Exactly solvable pieces for the spin-1/2 Heisenberg model on the pendant-spin hyperhoneycomb lattice, J = (1, 3/4, 1/2)

Spins 1/2 sit on the infinite hyperhoneycomb lattice with one extra site hanging from every site. Its 3D cell has eight sites (A1 to A4, B1 to B4), and A2(0,1,0) is A2 shifted by (0,1,0) cells. Each cell's ten bonds form three symmetry classes:
class 1, J₁ = 1: A1–A3, A2–A4 (making dimers)
class 2, J₂ = 3/4: A1–A2, A1–A2(0,1,0), A3–A4(0,0,1), A3–A4(−1,0,1) (making chains)
class 3, J₃ = 1/2: A1–B1, A2–B3, A3–B4, A4–B2 (to the pendant sites, making dimers)
H = Σ J Sᵢ·Sⱼ counts each bond once, with ħ = 1. Bound the ground-state energy per site, e.

Decimal bounds are rounded outwards (lower ones down, upper ones up). Gaps and percentages come from the printed numbers.

Let cₖ be the mean of ⟨S·S⟩ over class k. The classes have 1/4, 1/2 and 1/2 bonds per site, so e = (1/4)c₁ + (3/8)c₂ + (1/4)c₃. An operator inequality on a small piece, averaged over its symmetry copies, constrains c₁, c₂ and c₃ in any state. Minimizing e under such constraints gives a lower bound. A piece's sites are numbered as listed, and a sum of spins shares its letter with its quantum number.

Single bonds allow −3/4 ≤ c₁, c₂, c₃ ≤ 1/4, so e ≥ −21/32, with the optimum c = (−3/4, −3/4, −3/4).

Stars.
(a) On the three-arm star {A1, A2, A3, B1}, K = S₂+S₃+S₄ and T = S₁+K give S₁·K = (1/2)T(T+1) − (1/2)K(K+1) − 3/8, with minimum −5/4 at (K, T) = (3/2, 1) (next −3/4 at (1/2, 0), then 1/4 at (1/2, 1)). Its bonds 1–3 (class 1), 1–2 (class 2) and 1–4 (class 3) give c₁ + c₂ + c₃ ≥ −5/4, which the last optimum's −9/4 violates.
(b) On the four-arm star {A1, A2, A3, B1, A2(0,1,0)}, K = S₂+S₃+S₄+S₅ and T = S₁+K give S₁·K = (1/2)T(T+1) − (1/2)K(K+1) − 3/8, with minimum −3/2 at (K, T) = (2, 3/2) (next −1 at (1, 1/2), then 0 at (0, 1/2)). Its bonds 1–3 (class 1), 1–2, 1–5 (class 2) and 1–4 (class 3) give c₁ + 2c₂ + c₃ ≥ −3/2, which the last optimum's −3 violates.
By (a) and (b), e = (1/8)(c₁ + c₂ + c₃) + (1/8)(c₁ + 2c₂ + c₃) ≥ −5/32 − 3/16 = −11/32, now at c = (−1/4, −1/4, −3/4).

Trial states give upper bounds.
Put A2, A3, B1 and B2 down and A1, A4, B3 and B4 up in every cell. Then 2 of 2, 4 of 4 and 4 of 4 bonds are antiparallel, so c = (−1/4, −1/4, −1/4) and e ≤ −7/32 = −0.21875.
On each antiparallel bond, with i up and j down, now apply exp(−2iθ SˣᵢSʸⱼ), and write s = sin θ, u = cos θ. These gates commute, and a partner of spin S shortens a site's mean spin by u^(2S). Summing 2S over a site's partners gives m = 4 (A1, A2, A3, A4) and 1 (B1, B2, B3, B4). With g = uᵐ⁻¹, a gated bond's ⟨S·S⟩ is multiplied by gᵢgⱼ + s(gᵢ + gⱼ):
  c₁ = −(1/4)u⁶ − (1/2)su³
  c₂ = −(1/4)u⁶ − (1/2)su³
  c₃ = −(1/4)u³ − (1/4)s − (1/4)su³
At s = 0.3, c ≈ (−0.3186, −0.3186, −0.3571) and e ≤ −0.2884.

Each row keeps the pieces above it, except in the last column. Gaps run from the exact fractions above to the −0.2884 of the gated state, relative to its magnitude.
pieces added | inequalities kept for these pieces (the strongest for each left side) | e ≥ | gap | e ≥ from these and single bonds
single bonds | 6 | −0.6563 | 128% | −0.6563
stars | 8 | −0.3438 | 19% | −0.3438
Of the inequalities kept in all rows together, six aren't printed above, as no bound in the table needs them.

So −0.3438 ≤ e ≤ −0.2884. The gated state leaves slack 0.2557 in (a) and 0.1871 in (b). Multiplied by 1/8 and 1/8, that is 58% and 42% of the gap of 0.0554. With e ≤ −0.2884, the inequalities above force −0.693 ≤ c₂ ≤ 0.193.

Varying J₃ alone also uses:
  c₁ + 2c₂ ≥ −5/4, from equal weights on the three-arm star {A1, A2, A3, A2(0,1,0)}
The bound is then a broken line:
J₃ | optimal c | e ≥
0 to 1/2 | (−3/4, −1/4, −1/4) | −9/32 − (1/8)J₃
1/2 to 2 | (−1/4, −1/4, −3/4) | −5/32 − (3/8)J₃